An angle-dependent inverse-square term in three dimensions

(a) In polar coordinates in three dimensions, let K = −∇² + r² + V(θ)/r² with V = −4 cos²θ (ħ²/2m = 1). Decide whether K is bounded below on states with L_z = 2, and if so enclose its lowest energy E₀ there.
(b) As in (a), with V = −10 cos²θ.
(c) As in (a), with V = −16 cos²θ.

Bounds are rounded outwards (lower ones down, upper ones up). Gaps and percentages come from the rounded numbers as printed.

(a) Let Λ be the lowest level with L_z = 2 of the angular operator H = L² + V. The radial problem has Λ/r², so by Hardy's inequality K is bounded below in this sector if Λ > −1/4, and not if Λ < −1/4. Writing ψ = f(θ) sin²θ e^(2iϕ) turns H into −Δ + V on f, where Δf = f″ + 5f′ cot θ, with weight sin⁵θ, and V gains the constant 6. With c = cos θ ∈ [−1, 1] and the constant 6 included, V = 6 − 4c².

For real W(θ), integrating ‖f′ + Wf‖² by parts gives H = A†A + U, with A = d/dθ + W and U = V + div W − W², where div W = W′ + 5W cot θ. As A†A ≥ 0, Λ ≥ inf U, and a number lies under U if the difference can be written with no negative term. With W = ac sin θ, U = a²c⁴ + (−a² + 7a − 4)c² + 6 − a, and inf U is largest near a = 0.606. For W = (3c/5) sin θ,
  div W = 21c²/5 − 3/5 and W² = 9c²/25 − 9c⁴/25
  U = 9c⁴/25 − 4c²/25 + 27/5
  U − 1211/225 = 9c⁴/25 − 4c²/25 + 4/225 = (9/25)(c² − 2/9)² ≥ 0
so Λ ≥ 1211/225 > 5.38222.

Take f = 1 + c²/4, so that f′ = −(c/2) sin θ. Averaging over the normalized measure, ⟨cⁿ⁺²⟩/⟨cⁿ⟩ = (n + 1)/(n + 7) and odd moments vanish, so ⟨c²⟩ = 1/7, ⟨c⁴⟩ = 1/21 and ⟨c⁶⟩ = 5/231. Then
  norm = ⟨c⁴/16 + c²/2 + 1⟩ = 1/336 + 1/14 + 1 = 361/336
  kinetic = ⟨−c⁴/4 + c²/4⟩ = −1/84 + 1/28 = 1/42
  potential = ⟨−c⁶/4 − 13c⁴/8 − c² + 6⟩ = −5/924 − 13/168 − 1/7 + 6 = 3557/616
and Λ ≤ (1/42 + 3557/616)/(361/336) = 21430/3971 < 5.39663.

So K is bounded below in this sector. Its Friedrichs extension has E₀ = 2(1 + √(Λ + 1/4)), which increases with Λ: E₀ ≥ 2(1 + √(5069/900)) = 2 + √5069/15 > 6.74646 and E₀ ≤ 2(1 + √(89691/15884)) = 2 + √986601/209 < 6.75253.

So 6.74646 ≤ E₀ ≤ 6.75253, a gap of 0.090% of E₀ itself. Numerically (uncertified) E₀ ≈ 6.751846. On the same scale the lower bound misses it by 0.080%, and the upper by 0.010%.

(b) With c = cos θ ∈ [−1, 1] and the constant 6 included, V = 6 − 10c².

With W = ac sin θ, U = a²c⁴ + (−a² + 7a − 10)c² + 6 − a, and inf U is largest near a = 1.64. For W = (5c/3) sin θ,
  div W = 35c²/3 − 5/3 and W² = 25c²/9 − 25c⁴/9
  U = 25c⁴/9 − 10c²/9 + 13/3
  U − 38/9 = 25c⁴/9 − 10c²/9 + 1/9 = (25/9)(c² − 1/5)² ≥ 0
so Λ ≥ 38/9 > 4.2222.

Take f = 1 + c², so that f′ = −2c sin θ. Averaging over the normalized measure, ⟨cⁿ⁺²⟩/⟨cⁿ⟩ = (n + 1)/(n + 7) and odd moments vanish, so ⟨c²⟩ = 1/7, ⟨c⁴⟩ = 1/21 and ⟨c⁶⟩ = 5/231. Then
  norm = ⟨c⁴ + 2c² + 1⟩ = 1/21 + 2/7 + 1 = 4/3
  kinetic = ⟨−4c⁴ + 4c²⟩ = −4/21 + 4/7 = 8/21
  potential = ⟨−10c⁶ − 14c⁴ + 2c² + 6⟩ = −50/231 − 2/3 + 2/7 + 6 = 416/77
and Λ ≤ (8/21 + 416/77)/(4/3) = 334/77 < 4.3377.

So K is bounded below in this sector. Its Friedrichs extension has E₀ = 2(1 + √(Λ + 1/4)), which increases with Λ: E₀ ≥ 2(1 + √(161/36)) = 2 + √161/3 > 6.2295 and E₀ ≤ 2(1 + √(1413/308)) = 2 + 3√12089/77 < 6.2838.

So 6.2295 ≤ E₀ ≤ 6.2838, a gap of 0.86% of E₀ itself. Numerically (uncertified) E₀ ≈ 6.28239. On the same scale the lower bound misses it by 0.84%, and the upper by 0.022%.

(c) With c = cos θ ∈ [−1, 1] and the constant 6 included, V = 6 − 16c².

With W = (bc³ + ac) sin θ, U = b²c⁸ + (2ab − b²)c⁶ + (a² − 2ab + 9b)c⁴ + (−a² + 7a − 3b − 16)c² + 6 − a, and inf U is largest near a = 2.89 and b = −0.735. For W = (17c/6 − 2c³/3) sin θ,
  div W = −6c⁴ + 131c²/6 − 17/6 and W² = −4c⁸/9 + 38c⁶/9 − 425c⁴/36 + 289c²/36
  U = 4c⁸/9 − 38c⁶/9 + 209c⁴/36 − 79c²/36 + 19/6
  U − 29/10 = (c² − 1/4)²[(1 − c²)(32/9 − 4c²/9) + 19/108] + (5/108)(c² − 17/20)² ≥ 0
so Λ ≥ 29/10 = 2.9.

Take f = 1 + 3c²/2 + c⁴, so that f′ = (−4c³ − 3c) sin θ. Averaging over the normalized measure, ⟨cⁿ⁺²⟩/⟨cⁿ⟩ = (n + 1)/(n + 7) and odd moments vanish, so ⟨c²⟩ = 1/7, ⟨c⁴⟩ = 1/21, ⟨c⁶⟩ = 5/231, ⟨c⁸⟩ = 5/429 and ⟨c¹⁰⟩ = 1/143. Then
  norm = ⟨c⁸ + 3c⁶ + 17c⁴/4 + 3c² + 1⟩ = 5/429 + 5/77 + 17/84 + 3/7 + 1 = 6837/4004
  kinetic = ⟨−16c⁸ − 8c⁶ + 15c⁴ + 9c²⟩ = −80/429 − 40/231 + 5/7 + 9/7 = 1642/1001
  potential = ⟨−16c¹⁰ − 42c⁸ − 50c⁶ − 45c⁴/2 + 2c² + 6⟩ = −16/143 − 70/143 − 250/231 − 15/14 + 2/7 + 6 = 21205/6006
and Λ ≤ (1642/1001 + 21205/6006)/(6837/4004) = 62114/20511 < 3.02833.

So K is bounded below in this sector. Its Friedrichs extension has E₀ = 2(1 + √(Λ + 1/4)), which increases with Λ: E₀ ≥ 2(1 + √(63/20)) = 2 + 3√35/5 > 5.54964 and E₀ ≤ 2(1 + √(268967/82044)) < 5.62123.

So 5.54964 ≤ E₀ ≤ 5.62123, a gap of 1.3% of E₀ itself. Numerically (uncertified) E₀ ≈ 5.620842. On the same scale the lower bound misses it by 1.3%, and the upper by 0.0069%.